The spinless Salpeter equation for a particle of mass 1 in an inverse square root

In the continuum in three dimensions (ħ = c = 1), H = √(p² + 1) + V(r), with V = −0.25/√r. Bound the lowest level E for ℓ = 0, 1 and 2. Gaps are relative to the binding energy below 1.

Bounds are rounded outwards (lower ones down, upper ones up). Gaps and other percentages come from the printed numbers.

Two local substitutes for the root give lower bounds. One is Herbst's inequality, which in the sector ℓ is |p| ≥ C/r with C = 2Γ(ℓ/2 + 1)²/Γ(ℓ/2 + ½)². It's applied after √(p² + 1) ≥ s|p| + √(1 − s²) for any s in [0, 1]. The other uses that the square root is operator monotone: for any φ(r), 1 + p² ≥ M = 1 + φ′ + (2ℓ + 2)φ/r − φ², so H ≥ V + √M if M ≥ 0. From above, the root lies below each tangent (1 + p² + μ²)/(2μ), which gives a Schrödinger operator, and Ritz's method can take it exactly in momentum space. All bounds are proved in interval arithmetic. Brackets show the gap to the best bound on the other side.

For ℓ = 0, where the binding energy is about 0.0880 (uncertified):
- With C = 2/π and s = 0.29, V + 0.29C/r ≥ −0.08464, with its minimum at r ≈ 2.2, and the mass adds about 0.95703, so E ≥ 0.8723 (45%).
- φ = 0.26 gives M = 0.52/r + 0.9324 and E ≥ 0.9057 (7.1%), tightest at r ≈ 4.1.
- φ = 0.348 − 0.983/(5 + r) gives M = 0.696/r + 0.878896 − 1.966/(r(5 + r)) + 0.684168/(5 + r) + 0.016711/(5 + r)² and E ≥ 0.91143 (0.62%), tightest at r ≈ 2.5 and 9.9.
- The best φ solves a Klein–Gordon problem: a validated node count shows 1 + p² ≥ max(0.911913 − V, 0)², so E ≥ 0.911913 (0.073%).
- The nonrelativistic tangent μ = 1 adds 1 to the level of p²/2 + V, at most −0.0869183, so E ≤ 0.913082 (1.3%).
- The tangent μ = 1.03 adds about 1.0004369 to the level of p²/2.06 + V, at most −0.0877790, so E ≤ 0.912658 (0.85%).
- The radial function e^(−0.26r) has ⟨V⟩ = −3√13 √π/160 ≈ −0.1198251 and ⟨p²⟩ = 0.0676, so Jensen's inequality would put its kinetic term below 1.0332474. Its momentum density, ∝ p²/(p² + 0.0676)⁴, gives about 1.0320668, so E ≤ 0.912242 (0.37%).
- Polynomials of 4, 6 and 8 terms times e^(−0.5r) give E ≤ 0.91200523, 0.91197731 and 0.91197704 (1.3 s).
So 0.911913 ≤ E ≤ 0.91197704, a gap of 0.073%. The last Ritz step gained 0.42% of that.

For ℓ = 1, where the binding energy is about 0.0572 (uncertified):
- With C = π/2 and s = 0.22, V + 0.22C/r ≥ −0.04522, with its minimum at r ≈ 7.6, and the mass adds about 0.97550, so E ≥ 0.9302 (22%).
- φ = 0.2 gives M = 0.8/r + 0.96 and E ≥ 0.9407 (3.7%), tightest at r ≈ 9.8.
- φ = 0.11 + 0.1659r/(10 + r) gives M = 0.44/r + 0.9879 + 0.8295/(10 + r) − 0.036498r/(10 + r) − 0.1659r/(10 + r)² − 0.02752281r²/(10 + r)² and E ≥ 0.942732 (0.12%), tightest at r ≈ 6.9 and 17.
- The best φ gives E ≥ 0.9427952 (0.0056%).
- The nonrelativistic tangent μ = 1 adds 1 to the level of p²/2 + V, at most −0.05687081, so E ≤ 0.9431292 (0.58%).
- The tangent μ = 1.019 adds about 1.00017713 to the level of p²/2.038 + V, at most −0.05722874, so E ≤ 0.9429484 (0.27%).
- The radial function r e^(−0.2r) has ⟨V⟩ = −7√10 √π/512 ≈ −0.07663074 and ⟨p²⟩ = 0.04, so Jensen's inequality would put its kinetic term below 1.01980391. Its momentum density, ∝ p⁴/(p² + 0.04)⁶, gives about 1.01958111, so E ≤ 0.9429504 (0.27%).
- Polynomials of 4, 6 and 8 terms times r e^(−0.3r) give E ≤ 0.942798429, 0.942798419 and 0.942798418 (1.5 s).
So 0.9427952 ≤ E ≤ 0.942798418, a gap of 0.0056%. The last Ritz step gained under 0.1% of that.

For ℓ = 2, where the binding energy is about 0.0441 (uncertified):
- With C = 8/π and s = 0.19, V + 0.19C/r ≥ −0.0323, with its minimum at r ≈ 15, and the mass adds about 0.98178, so E ≥ 0.9494 (15%).
- φ = 0.18 gives M = 1.08/r + 0.9676 and E ≥ 0.9547 (2.7%), tightest at r ≈ 18.
- φ = 0.103 + 0.1458r/(20 + r) gives M = 0.618/r + 0.989391 + 1.0206/(20 + r) − 0.0300348r/(20 + r) − 0.1458r/(20 + r)² − 0.02125764r²/(20 + r)² and E ≥ 0.955835 (0.10%), tightest at r ≈ 14 and 36.
- The best φ gives E ≥ 0.95587968 (0.0013%).
- The nonrelativistic tangent μ = 1 adds 1 to the level of p²/2 + V, at most −0.043952330, so E ≤ 0.95604767 (0.38%).
- The tangent μ = 1.015 adds about 1.000110837 to the level of p²/2.03 + V, at most −0.044171000, so E ≤ 0.95593984 (0.14%).
- The radial function r² e^(−0.17r) has ⟨V⟩ = −231√34 √π/40960 ≈ −0.058286292 and ⟨p²⟩ = 0.0289, so Jensen's inequality would put its kinetic term below 1.014347081. Its momentum density, ∝ p⁶/(p² + 0.0289)⁸, gives about 1.014270755, so E ≤ 0.95598447 (0.24%).
- Polynomials of 4, 6 and 8 terms times r² e^(−0.25r) give E ≤ 0.9558802344, 0.9558802341 and 0.9558802341 (1.6 s).
So 0.95587968 ≤ E ≤ 0.9558802341, a gap of 0.0013%. The last Ritz step gained under 0.1% of that.

The step from ℓ = 0 to ℓ = 1 is therefore between 0.030818 and 0.030886.